A one-dimensional cluster ABCD with contact forces

The real line holds one particle A of mass 9, one particle B of mass 1, one particle C of mass 1 and a fixed centre D. H = Σpᵢ²/2mᵢ + Σgᵢⱼδ(xᵢ − xⱼ) over six pairs (ħ = 1), where g(AB) = 1, g(AC) = −1, g(AD) = −4, g(BC) = −1, g(BD) = −1 and g(CD) = −2. Is ABCD stable, and where is the bottom E of its spectrum?

Decimal bounds, including those on the margin of stability, are rounded outwards (lower ones down, upper ones up). Percentages come from the printed bounds.

A pair of reduced mass μ has the cusp exp(−κ|x|), with κ = −μg: κ(AB) = −1 × 9/10 = −9/10, κ(AC) = 1 × 9/10 = 9/10, κ(AD) = 4 × 9 = 36, κ(BC) = 1 × 1/2 = 1/2, κ(BD) = 1 × 1 = 1 and κ(CD) = 2 × 1 = 2. So AC is bound at −½ × 9/10 × 1 = −9/20, AD is bound at −½ × 36 × 4 = −72, BC is bound at −½ × 1/2 × 1 = −1/4, BD is bound at −½ × 1 × 1 = −1/2 and CD is bound at −½ × 2 × 2 = −2.

Share each particle's kinetic energy equally among its attractive pairs (two for A, two for B, three for C), which then have reduced masses μ(AC) = 18/7, μ(AD) = 18, μ(BC) = 6/5, μ(BD) = 2 and μ(CD) = 3. Dropping the AB repulsion leaves E ≥ −Σμg²/2 = −5351/35 ≥ −152.8858.

Barta: E is at least the least Hψ/ψ of any positive ψ. The product ψ of the six cusps cancels every δ, and decays in each gap at the rate a = Σκ of the pairs spanning it. With vᵢ = −∂ᵢ ln ψ/mᵢ, the twelve orderings up to reflection have
ordering | a | v | Hψ/ψ = −Σ½mv² | probability, rounded to sum to 1
ABCD | 36, 192/5, 39 | −4, −12/5, −3/5, 0 | −3753/50 | 0.0003
ABDC | 36, 192/5, 17/5 | −4, −12/5, 0, 17/5 | −4033/50 | 0.0033
ACBD | 36, 188/5, 39 | −4, −8/5, −7/5, 0 | −3713/50 | 0.0003
ACDB | 36, 188/5, 3/5 | −4, −8/5, 0, 3/5 | −3673/50 | 0.0194
ADBC | 36, 3, 17/5 | −4, 0, −2/5, 17/5 | −3893/50 | 0.0429
ADCB | 36, 3, 3/5 | −4, 0, 12/5, 3/5 | −3753/50 | 0.2430
BACD | 3/5, 192/5, 39 | −3/5, −21/5, −3/5, 0 | −3987/50 | 0.0175
BADC | 3/5, 192/5, 17/5 | −3/5, −21/5, 0, 17/5 | −4267/50 | 0.2010
BCAD | 3/5, 3, 39 | −3/5, −12/5, −4, 0 | −3753/50 | 0.2243
BDAC | 3/5, 188/5, 17/5 | −3/5, 0, 19/5, 17/5 | −3547/50 | 0.2053
CABD | 17/5, 188/5, 39 | −17/5, −19/5, −7/5, 0 | −3587/50 | 0.0031
CBAD | 17/5, 3, 39 | −17/5, 2/5, −4, 0 | −3893/50 | 0.0396
The least value, in BADC, proves E ≥ −4267/50 = −85.3400. The probabilities go as 1/Πa, and averaging with their unrounded values gives E ≤ −76.5704.

The v need not be a gradient. Squaring ∂ᵢ + mᵢvᵢ proves E ≥ −max Σ½mv² whenever the separation speeds of two neighbours, before and after their exchange, add up to at least −2g: −2 for AB, 2 for AC, 8 for AD, 2 for BC, 2 for BD and 4 for CD. The centre D keeps v = 0. The optimum rounds to this, with v reversed and negated in mirror images.
ordering | v | Σ½mv²
ABCD | −4.03, −2.64, −0.88, 0 | 76.95605
ABDC | −3.9, −2.57, 0, 3.12 | 76.61465
ACBD | −4.08, −1.48, −1.24, 0 | 76.7728
ACDB | −4.11, −1.22, 0, 0.76 | 77.04745
ADBC | −4, 0, −0.57, 3.04 | 76.78325
ADCB | −4.01, 0, 2.78, 1.17 | 76.9091
BACD | −0.72, −4.11, −1.06, 0 | 76.83545
BADC | −0.68, −4.01, 0, 2.94 | 76.91345
BCAD | −1.22, −2.94, −3.99, 0 | 76.70645
BDAC | −0.72, 0, 3.99, 3.1 | 76.70465
CABD | −3.35, −3.95, −1.28, 0 | 76.6417
CBAD | −3.05, 0.67, −4, 0 | 76.8757
In BADC, for instance, BA has −3.33 + 1.33 = −2 with ABDC, AD has 4.01 + 3.99 = 8 with BDAC and DC has 2.94 + 1.06 = 4 with BACD. Hence E ≥ −77.04745.

For an upper bound, let the rate in a gap depend freely on the two groups that it separates: a = 36.4 for A–BCD, 0.8 for B–ACD, 3.2 for C–ABD, 39.1 for D–ABC, 37.6 for AB–CD, 38.4 for AC–BD and 3.4 for AD–BC.
ordering | probability, rounded to sum to 1 | v | Σ½mv² | contacts Σga
ABCD | 0.0004 | −182/45, −1.2, −1.5, 0 | 75.45 | 36.4 − 37.6 − 78.2 = −79.4
ABDC | 0.0048 | −182/45, −1.2, 0, 3.2 | 79.45 | 36.4 − 37.6 − 6.4 = −7.6
ACBD | 0.0004 | −182/45, −2, −0.7, 0 | 75.85 | −36.4 − 38.4 − 39.1 = −113.9
ACDB | 0.0190 | −182/45, −2, 0, 0.8 | 75.93 | −36.4 − 76.8 − 0.8 = −114
ADBC | 0.0535 | −182/45, 0, 0.2, 3.2 | 78.75 | −145.6 − 3.4 − 3.2 = −152.2
ADCB | 0.2142 | −182/45, 0, 2.6, 0.8 | 77.31 | −145.6 − 6.8 − 0.8 = −153.2
BACD | 0.0180 | −0.8, −184/45, −1.5, 0 | 76.68 | 0.8 − 37.6 − 78.2 = −115
BADC | 0.2203 | −0.8, −184/45, 0, 3.2 | 80.68 | 0.8 − 150.4 − 6.4 = −156
BCAD | 0.1994 | −0.8, −2.6, −119/30, 0 | 74.51 | −0.8 − 3.4 − 156.4 = −160.6
BDAC | 0.2157 | −0.8, 0, 176/45, 3.2 | 74.28 | −0.8 − 153.6 − 3.2 = −157.6
CABD | 0.0044 | −3.2, −176/45, −0.7, 0 | 74.20 | −3.2 + 38.4 − 39.1 = −3.9
CBAD | 0.0499 | −3.2, −0.2, −119/30, 0 | 75.95 | −3.2 + 3.4 − 156.4 = −156.2
The unrounded entries give E ≤ −76.6927, and sums of 3, 8 and 24 such functions give −76.7081, −76.7252 and −76.7378 (0.87 s).

Against E ≤ −76.7378, relative gaps are 99% for shared kinetic energy, 11% for Barta and 0.10% for the unrounded v, whose bound is −76.8181 (30 ms). Dropping the AB repulsion lowers that to −77.848. Uncertified, the optimum's multipliers (and the trial state) give probability 0.241 (0.231) to BADC, 0.226 (0.221) to BDAC and 0.184 (0.205) to ADCB, the trial state's three likeliest orderings, while ⟨δ⟩ is 0.67 (0.70) for AB, 2.81 (2.79) for AC, 36.03 (36.04) for AD, 0.86 (0.73) for BC, 0.70 (0.74) for BD and 2.90 (2.90) for CD.

The same bound on the fragments gives thresholds of at least −76.3428 for B + ACD, −289/4 for AD + BC, at least −72.0004 for C + ABD, at least −3.3865 for A + BCD, −2 for AB + CD, −19/20 for AC + BD and at least −0.7040 for D + ABC. So ABCD is stable, by at least 0.3950, or about 0.51% of |E|.